Second-order perturbation theory made rigorous: a lower bound on the ²S energy of Ba⁴⁹⁺

In Ba⁴⁹⁺, N = 7 electrons move around a fixed nucleus of charge Z = 56. In atomic units their nonrelativistic Hamiltonian is H = Σ h_i + Σ 1/r_ij, with h = −½∇² − Z/r and the second sum over the 21 pairs. We bound E, the lowest energy with total spin S = 1/2, orbital angular momentum L = 0 and even parity, in the continuum and not just in a basis set. H conserves those and the z components of S and L, so we fix them all. States and levels of H always mean those of this sector. Working is shown rounded, but the final bounds have been verified in interval arithmetic from the exact integrals. Bounds on E are rounded outwards, and the windows between them come from the printed numbers. Some other working uses unrounded values, so its last digits may not match, and a number printed as zero may only be small.

Shells and pairs
The levels of h are −Z²/2n², which is −1568 for the K shell (1s) and −392 for the L shell (2s and 2p). Call everything orthogonal to them external, or X. There h ≥ −Z²/18 = −174.2. The lowest occupation of the shells is K²L⁵, with a one-electron energy of −(13/8)Z² = −5096. Its only ²S term comes from the configuration 1s² 2s 2p⁴. Call it Φ. Here are the hydrogenic pair states ψ, with the mean number of pairs that Φ has in each. The last column is the squared norm of the part of ψ/r₁₂ in which both electrons are external.
pair | number | ⟨r₁₂⟩ | ⟨1/r₁₂⟩ | both external
1s² ¹S | 1 | 0.03906 | 35.00 | 601
1s2s ¹S | 1/2 | 0.1102 | 12.98 | 114
1s2s ³S | 3/2 | 0.1118 | 10.52 | 3.10
1s2p ¹P° | 2 | 0.09122 | 14.55 | 59.2
1s2p ³P° | 6 | 0.09610 | 12.64 | 13.7
2s² ¹S | 0 | 0.1512 | 8.422 | –
2s2p ¹P° | 1 | 0.1201 | 10.72 | 40.2
2s2p ³P° | 3 | 0.1590 | 7.438 | 4.99
2p² ¹S | 4/3 | 0.1220 | 12.14 | 103
2p² ³P | 3 | 0.1289 | 9.188 | 11.3
2p² ¹D | 5/3 | 0.1261 | 10.37 | 40.3
The pairs 2s² ¹S and 2p² ¹S have the same symmetry. The element between them is 0.03371 for r₁₂.

The upper bound
Summed over the pairs, the repulsion is 35.00 + (1/2)·12.98 + (3/2)·10.52 + 2·14.55 + 6·12.64 + 10.72 + 3·7.438 + (4/3)·12.14 + 3·9.188 + (5/3)·10.37 = 256.3, so the hydrogenic state has the energy −4839.7. With Z − q in place of Z in its orbitals, it has −(13/8)(Z² − q²) + 4.577(Z − q). That is least at q = 1.41, and gives E ≤ −4842.9. Hydrogenic orbitals with the separate charges 55.6 for 1s, 54.2 for 2s and 53 for 2p, made orthogonal in order of n, give E ≤ −4845.1.

Floors under the other states
Bazley's inequality says that 1/r₁₂ ≥ Π(Π r₁₂ Π)⁻¹Π for any projector Π on pair states. For each pair we may choose Π according to where the other electrons are, since that commutes with everything that acts on the pair. Take Π to project on the KK, KL or LL pair states, whichever makes the number of K electrons 2. The resulting Hamiltonian conserves the occupation of the shells. With two K electrons, each pair within the K and L shells keeps a repulsion of 1/⟨r₁₂⟩. The exception is 2s² ¹S with 2p² ¹S, whose 2 × 2 matrix has to be inverted. That gives them 7.050 and 8.735, with −1.948 between them. All other pairs keep nothing.

In K²L⁴X, the K and L electrons must have spin 0 or 1. Of such terms, 1s² 2s² 2p² with 1s² 2p⁴ ³P keeps the least repulsion, 25.60 + 9.075 + 3·8.943 + 10.96 + 3·10.41 + 7.050 + 8.325 + 3·6.288 + 7.758 = 145.7 in 1s² 2s² 2p², likewise 157.1 in 1s² 2p⁴, and −1.1 between them. The lower eigenvalue of that matrix is 145.6. In the same way, each other occupation that occurs in the sector has a floor under its energy.
occupation | one-electron energy ≥ | lowest term | repulsion kept | floor
K²L⁴X | −4878.2 | 1s² 2s² 2p² with 1s² 2p⁴ ³P | 145.6 | −4732.6
K²L³X² | −4660.4 | 1s² 2s² 2p with 1s² 2p³ ²P° | 103.0 | −4557.5
KL⁶ | −3920.0 | – | 0 | −3920.0
KL⁵X | −3702.2 | – | 0 | −3702.2
KL⁴X² | −3484.4 | – | 0 | −3484.4
L⁷ | −2744.0 | – | 0 | −2744.0
L⁶X | −2526.2 | – | 0 | −2526.2
L⁵X² | −2308.4 | – | 0 | −2308.4
Of the remaining occupations that symmetry doesn't rule out, K²L²X³ has the lowest floor, −4374.6.
Φ itself keeps a repulsion of 203.2, for an energy of −4892.8. So far, then, E ≥ −4892.8.

Treating Φ exactly
We needn't give up any repulsion in Φ. Let μ = ⟨Φ|H|Φ⟩ = −4839.7, and let R = (H − μ)Φ be the residual. Divide the states orthogonal to Φ into parts, such that H is at least the operator that equals μ + g_c on part c, and let w_c be the squared norm of R in that part. For a state aΦ + Σ χ_c, completing the square in each χ_c gives
⟨H − μ + x⟩ ≥ x|a|² + Σ [2 Re(a⟨χ_c|R⟩) + (x + g_c)|χ_c|²] ≥ [x − Σ w_c/(x + g_c)]|a|².
So E ≥ μ − x whenever every x + g_c is positive and x ≥ Σ w_c/(x + g_c). This is the Feshbach–Schur, or Löwdin, bound. Each gap g_c is a floor less μ.

Since Φ is an eigenstate of Σ h_i, R is just the part of (Σ 1/r_ij)Φ that is orthogonal to Φ. Its weight in K²L³X² is 40.2 + 3·4.99 + (4/3)·103 + 3·11.3 + (5/3)·40.3 = 293. Its weight in K²L⁴X can be estimated from the spherical mean Y(r) of the potential that an outer electron feels from the others. The external part of Y times its orbital has a squared norm of ⟨Y²⟩ less the part within K and L, which is 4182 − 3721 = 461 for 2s and 4901 − 4461 = 440 for 2p. That adds up to 2223 over the outer electrons, and with exchange and the other moves it is 1893. Its whole squared norm is the variance σ² = 3445, and the lowest gap is g = 107.1. Temple's inequality would give x = σ²/g = 32.2. Our inequality with a single part needs x(x + 107.1) = 3445, or x = 25.9. But not all of R lies at the lowest floor. With one part for each occupation, x = 17.0:
part | weight w | gap g | w/(x + g)
K²L⁴X | 1893 | 107.1 | 15.3
K²L³X² | 293 | 282.3 | 1.0
KL⁶ | 79.9 | 919.7 | 0.1
KL⁵X | 297 | 1137 | 0.3
KL⁴X² | 263 | 1355 | 0.2
L⁷ | 2.74 | 2096 | 0.0
L⁶X | 15.6 | 2313 | 0.0
L⁵X² | 601 | 2531 | 0.2

Step 1
We can divide a part further by the hydrogenic shell n of its external electrons, counting the continuum as n = ∞. Beyond shell n, each has h ≥ −Z²/2(n + 1)². At each step we try separating the next shell wherever we can, as far as n = 4 for one external electron and n = 3 for two.

Fixing the angular momentum l of a lone external electron fixes the parity of the others and limits their L, which can rule out their lowest term. In each part of K²L⁴X that isn't yet divided by l, we try separating the l with the most weight among those that would raise the floor.

The Hamiltonian H′ behind the floors discards D = H − H′ ≥ 0, whose mean in Φ is Δ = 256.3 − 203.2 = 53.1. With P = |Φ⟩⟨Φ|, our bound amounts to dropping (1 − P)D(1 − P). If we drop (1 − τP)D(1 − τP) instead, R is multiplied by τ, and Φ loses (1 − τ)²Δ. Writing s = Σ w_c/(x + g_c), the condition becomes x ≥ (1 − τ)²Δ + τ²s, which at the best τ is x ≥ sΔ/(s + Δ).

Of the seven divisions that we try, we list the best two.
try | x falls by
separate n = 3 in K²L⁴X | 3.5
separate l = 1 in K²L⁴X | 0.4
use the discarded repulsion | 3.8
So we use the discarded repulsion. Then x = 13.2, with s = 17.5.

Step 2
Of the seven divisions that we try, we list the best three.
try | x falls by
separate n = 3 in K²L⁴X | 2.2
separate l = 1 in K²L⁴X | 0.3
separate n = 3 in K²L³X² | 0.2
So we separate n = 3 in K²L⁴X. Then x = 10.9, with:
part | weight w | gap g | w/(x + g)
K²L⁴X with n = 3 for X | 676 | 107.1 | 5.7
K²L⁴X with n ≥ 4 for X | 1217 | 183.3 | 6.3

Step 3
The floors don't need any repulsion in Φ. So where Π would put a pair's electron back in the L shell to make K²L⁵, we can instead project on pairs with that electron in shell n = 3. The largest eigenvalue of r₁₂ is under 13.62/Z with a K partner and 16.81/Z with an L partner, so that shell's floor in K²L⁴X rises by 56(2/13.62 + 4/16.81) = 21.5. But Φ then keeps only its KK repulsion, so Δ grows to 230.7.

Of the eight divisions that we try, we list the best three.
try | x falls by
separate l = 1 in K²L⁴X with n = 3 for X | 0.1
separate n = 4 in K²L⁴X | 0.5
separate n = 3 in K²L³X² | 0.2
let the n = 3 electron of K²L⁴X feel the repulsion | −1.2
So we separate n = 4 in K²L⁴X. Then x = 10.4, with:
part | weight w | gap g | w/(x + g)
K²L⁴X with n = 4 for X | 188 | 183.3 | 1.0
K²L⁴X with n ≥ 5 for X | 1029 | 218.6 | 4.5

Step 4
Of the eight divisions that we try, we list the best three.
try | x falls by
separate l = 1 in K²L⁴X with n = 3 for X | 0.1
separate l = 1 in K²L⁴X with n ≥ 5 for X | 0.0
separate n = 3 in K²L³X² | 0.2
let the n = 3 electron of K²L⁴X feel the repulsion | −1.0
We keep a try only if it lowers x by at least 0.2, before rounding. Here none does, so we stop.

The proof
Take x = 10.5. The lowest gap of any state is 107.1, so every x + g_c is positive, and Σ w_c/(x + g_c) = 676.01/117.56 + 187.67/193.78 + 1029.1/229.06 + 293.43/292.75 + 79.854/930.21 + 297.20/1148.0 + 262.56/1365.8 + 2.7415/2106.2 + 15.612/2324.0 + 600.81/2541.8 = 12.99. With Δ = 53.05, that makes sΔ/(s + Δ) = 10.44 ≤ x. So E ≥ μ − 10.5, with μ ≥ −4839.8.

Result
−4850.3 ≤ E ≤ −4845.1. The window of 5.2 is 2.0% of the hydrogenic state's repulsion, where Bazley's inequality alone left 47.7. For comparison, we try the hydrogenic states of six other terms, each at its best q. Three come out below our window, and the highest of those is 1s² 2s² 2p³ with 1s² 2p⁵ ²P°. It has a repulsion of 4.401Z, so with q = 1.35 its energy is at most −4852.5. That proves that the lowest ²S state lies at least 2.2 above the lowest ²P° state.